Orientation of NCCP in 8 kV/cm and 6 GW/cm²

Treat NCCP as a rigid linear rotor with B = 2.731 GHz. A static field of 8 kV/cm acts on its dipole of 3.59 D, and a nonresonant laser of 6 GW/cm², polarized along that field, acts on its polarizability anisotropy of 9.1 Å³ (B3LYP/def2-TZVPPD). The coupling is 0.5034 GHz per D·kV/cm and 0.3163 GHz per Å³·GW/cm². In units of B, rounded, with constants dropped and nuclear spin ignored,

H = J² − 5.29 cos θ − 6.32 cos²θ,

where θ is the angle between axis and field. The angular momentum J has projection M = 3 on the field. Bound the lowest energy E in this sector, and its ⟨cos θ⟩. All claims are about this model, not about experiment.

Bounds, including derived ones and the tabulated min U and max U, are rounded outwards (lower ones down, upper ones up). Slacks come from the printed numbers.

Put c = cos θ and write the state's θ dependence as (1 − c²)^(3/2)f(c). Then H takes f to −(1 − c²)f″ + 8cf′ + (12 − 5.29c − 6.32c²)f. Dropping the derivatives gives E ≥ 0.39, from c = 1. The field-free state f = 1 has ⟨c⟩ = 0 and ⟨c²⟩ = 1/9, so E ≤ 11.2978.

For f = exp(∫W dc) the local energy is

U = 12 − 5.29c − 6.32c² + 8cW − (1 − c²)(W′ + W²),

and Barta's inequalities put E between its least and greatest values on [−1, 1]. The least is concave in W, so finding a good polynomial W is a convex problem.

W = 0.66 gives U ≈ 11.564 − 0.01c − 5.884c², with minima 5.69 at c = −1 and 5.67 at c = 1.

W = 0.74 + 0.703c gives U ≈ 10.7494 − 0.4104c + 0.0604c² + 1.0404c³ + 0.4942c⁴, with minima 10.674 at c = −1 and 10.663 at c = 0.32.

W = 0.75685 + 0.6638c − 0.1234c² gives U ≈ 10.763378 + 0.006806c − 0.026818c² − 0.06538c³ + 0.238612c⁴ − 0.163826c⁵ + 0.015228c⁶, with minima 10.76190 at c = −0.2, 10.76191 at c = 0.48 and 10.76800 at c = 1.

In the table, Ritz's upper bound uses a polynomial f of one degree more than W. Degree 25 gives E ≤ 10.76498259, which is 0.533 below the field-free state's energy. Slack is the distance from min U up to that bound, relative to 0.533. The moments are those of the dual optimum, an uncertified distribution on the lowest points of U.

degree of W | min U | slack | max U | Ritz | ⟨c⟩ | ⟨c²⟩ | time
0 | 5.6 | 969% | 11.57 | 10.88 | 0.000 | 1.000 | 30 ms
1 | 10.66 | 20% | 12.0 | 10.7729 | 0.200 | 0.165 | 50 ms
2 | 10.7619 | 0.58% | 11.22 | 10.76547 | 0.178 | 0.147 | 80 ms
3 | 10.7626 | 0.45% | 11.07 | 10.764999 | 0.179 | 0.147 | 80 ms
5 | 10.764912 | 0.013% | 10.7701 | 10.76498260 | 0.180 | 0.146 | 100 ms
7 | 10.76498206 | 9.9×10⁻⁵% | 10.7665 | 10.76498259 | 0.180 | 0.146 | 200 ms

The state of degree 25 has ⟨c⟩ = 0.180 and ⟨c²⟩ = 0.146. Altogether 10.76498206 ≤ E ≤ 10.76498259, or about 29.40 GHz for NCCP. Ritz's bound is at least as close as Barta's in every row. The constant W = 5.29/8 would make U flat, and the bound exact, if the cos²θ coupling were W² ≈ 0.437 in place of 6.32.

E is concave in the coupling x = 5.29 of cos θ, with slope −⟨cos θ⟩. Lower bounds on either side (each from its own W), with the Ritz bound at x (rounded up), therefore enclose the slope. W of degree 0 gives E ≥ 2 at x = −24.71 and E ≥ −3 at 35.29, so (2 − 11)/30 ≤ ⟨cos θ⟩ ≤ (11 + 3)/30, or −0.30 ≤ ⟨cos θ⟩ ≤ 0.47. W of degree 1 gives E ≥ 11.12 at x = 2.29 and E ≥ 9.95 at 8.29, so (11.12 − 10.77)/3 ≤ ⟨cos θ⟩ ≤ (10.77 − 9.95)/3, or 0.11 ≤ ⟨cos θ⟩ ≤ 0.28. W of degree 7 gives E ≥ 10.7667782 at x = 5.28 and E ≥ 10.7631828 at 5.3, so (10.7667782 − 10.7649826)/0.01 ≤ ⟨cos θ⟩ ≤ (10.7649826 − 10.7631828)/0.01, or 0.17956 ≤ ⟨cos θ⟩ ≤ 0.17998. The mean dipole of NCCP along the field is between 0.6446 and 0.6462 D.

Gaps and ratios use the printed bounds unless stated. Intermediate decimals and uncertified values are each rounded from full precision. The final lower bound is the table's at degree 7.